Ground-state bootstrap of three planar rotors with antiferromagnetic coupling

The angles φⱼ have period 2π, and nⱼ = −i ∂/∂φⱼ has no cut-off. H = 2n₁² + n₂² + n₃² + V, with
  V = −cos φ₁ − cos φ₂ − cos φ₃ + 4 cos(φ₁ − φ₃) + 4 cos(φ₁ − φ₂) + 4 cos(φ₂ − φ₃).
Bound the ground energy E₀ on both sides.

Bounds, including derived ones, are rounded outwards (lower ones down, upper ones up). Gaps and growth factors come from the printed numbers.

The ground state is invariant under (φ₁, φ₂, φ₃) → (−φ₁, −φ₂, −φ₃) and (φ₂, φ₃) → (φ₃, φ₂). For an angle θ, write i[H, θ] = 2κm with [θ, m] = i, and V′ = i[m, V]. The stationarity of m sin tθ is the recursion 2κt⟨m cos tθ m⟩ = ⟨V′ sin tθ⟩ − ½κt³⟨cos tθ⟩. For instance, at t = 1:
  θ = φ₁: κ = 2, m = n₁, V′ = sin φ₁ − 4 sin(φ₁ − φ₃) − 4 sin(φ₁ − φ₂)
    ⟨m cos θ m⟩ = 0.125 − 0.25⟨cos φ₁⟩ − 0.5⟨cos φ₂⟩ − 0.5⟨cos φ₃⟩ − 0.125⟨cos 2φ₁⟩ + 0.5⟨cos(2φ₁ − φ₃)⟩ + 0.5⟨cos(2φ₁ − φ₂)⟩
  θ = φ₁ − φ₃: κ = 3, m = (2n₁ − n₃)/3, V′ = (2 sin φ₁ − sin φ₃ − 12 sin(φ₁ − φ₃) − 8 sin(φ₁ − φ₂) − 4 sin(φ₂ − φ₃))/3
    ⟨m cos θ m⟩ = (−12 + ⟨cos φ₁⟩ + 2⟨cos φ₃⟩ − 9⟨cos(φ₁ − φ₃)⟩ − 4⟨cos(φ₁ − φ₂)⟩ − 8⟨cos(φ₂ − φ₃)⟩ − 2⟨cos(2φ₁ − φ₃)⟩ − ⟨cos(φ₁ − 2φ₃)⟩ + 12⟨cos(2φ₁ − 2φ₃)⟩ + 8⟨cos(2φ₁ − φ₂ − φ₃)⟩ + 4⟨cos(φ₁ + φ₂ − 2φ₃)⟩)/36
  θ = φ₂: κ = 1, m = n₂, V′ = sin φ₂ + 4 sin(φ₁ − φ₂) − 4 sin(φ₂ − φ₃)
    ⟨m cos θ m⟩ = 0.25 − ⟨cos φ₁⟩ − 0.25⟨cos φ₂⟩ − ⟨cos φ₃⟩ − 0.25⟨cos 2φ₂⟩ + ⟨cos(φ₁ − 2φ₂)⟩ + ⟨cos(2φ₂ − φ₃)⟩

For a real periodic F, H is the local energy ε = (H exp F)/exp F plus a positive form in the operators ∂ⱼ − ∂ⱼF. Take
  F = 0.2 cos φ₁ + 0.2 cos φ₂ + 0.2 cos φ₃ − 0.6 cos(φ₁ − φ₃) − 0.6 cos(φ₁ − φ₂) − 0.7 cos(φ₂ − φ₃)
  ∂₁F = −0.2 sin φ₁ + 0.6 sin(φ₁ − φ₃) + 0.6 sin(φ₁ − φ₂)
  ∂₂F = −0.2 sin φ₂ − 0.6 sin(φ₁ − φ₂) + 0.7 sin(φ₂ − φ₃)
  ∂₃F = −0.2 sin φ₃ − 0.6 sin(φ₁ − φ₃) − 0.7 sin(φ₂ − φ₃)
  ε = −1.65 − 0.36 cos φ₁ − 0.42 cos φ₂ − 0.42 cos φ₃ + 0.04 cos 2φ₁ + 1.78 cos(φ₁ − φ₃) + 1.78 cos(φ₁ − φ₂) + 0.02 cos 2φ₂ + 1.88 cos(φ₂ − φ₃) + 0.02 cos 2φ₃ − 0.24 cos(2φ₁ − φ₃) − 0.24 cos(2φ₁ − φ₂) − 0.12 cos(φ₁ − 2φ₃) − 0.12 cos(φ₁ − 2φ₂) − 0.14 cos(2φ₂ − φ₃) − 0.14 cos(φ₂ − 2φ₃) + 0.54 cos(2φ₁ − 2φ₃) + 0.72 cos(2φ₁ − φ₂ − φ₃) + 0.54 cos(2φ₁ − 2φ₂) + 0.42 cos(φ₁ + φ₂ − 2φ₃) + 0.42 cos(φ₁ − 2φ₂ + φ₃) + 0.49 cos(2φ₂ − 2φ₃)
A sum of squares proves ε ≥ −3.74, so E₀ ≥ −3.74.

At level L, an operator O combines products of up to L of V's exponentials, and of up to L − 1 with one nⱼ. Every state has ⟨O†O⟩ ≥ 0, and the ground state is stationary and has ⟨O†[H, O]⟩ ≥ 0 too. The least and greatest ⟨H⟩ that they allow bound E₀, by exactly checked semidefinite duals. The gap is from the lower bound to the best trial energy, relative to the zero-point energy, E₀ − min V ≈ 2.98.

L | operators | lower, from ⟨O†O⟩ alone | lower | upper | gap | seconds
1 | 16 | −3.83 | −3.54 | none | 0.13 | 0.2
2 | 94 | −3.177 | −3.1482 | −2.04 | 0.0017 | 6

Trial states give E₀ ≤ −1.86 (a product state) and E₀ ≤ −3.1431 (all |nⱼ| ≤ 9). The bootstrap's upper bound can't pass about −2.76, the ground energy with n shifted by (0.5, 0.5, 0.5), whose commutators are the same. With constraints left out at level 2:

restriction | lower | distance from the best trial energy grows by
no exponential multiplies an nⱼ | −3.202 | ×12
only multiples of one term's angle | −3.172 | ×5.7
no product of two exponentials | −3.202 | ×12
no new operator uses φ₁ | −3.1528 | ×1.9
no new operator uses φ₂ − φ₃ | −3.191 | ×9.4

The constraints bound other means too. The last two columns are uncertified.

mean of | certified at level 2, with ⟨H⟩ ≤ the trial energy | an optimum of ⟨O†O⟩ ≥ 0 at level 1 | product state
cos(φ₁ − φ₂) | [−0.281, −0.242] | −0.34 | −0.40
cos(φ₂ − φ₃) | [−0.484, −0.403] | −0.44 | −0.39
cos φ₁ | [0.046, 0.140] | 0.043 | 0.031
cos φ₂ | [0.068, 0.121] | 0.10 | −0.57
n₁² | [0.182, 0.211] | 0.20 | 0.31
n₁n₂ | [−0.101, −0.083] | −0.098 | 0 within 10⁻⁴
n₃² | [0.292, 0.326] | 0.25 | 0.56

O = cos φ₂ − cos φ₃ − 0.1 cos(φ₁ − φ₃) + 0.1 cos(φ₁ − φ₂) has zero mean, ⟨O[H, O]⟩ ≤ 1.076 and ⟨O²⟩ ≥ 1.444, so E₁ − E₀ ≤ 0.746 (diagonalization gives 0.602).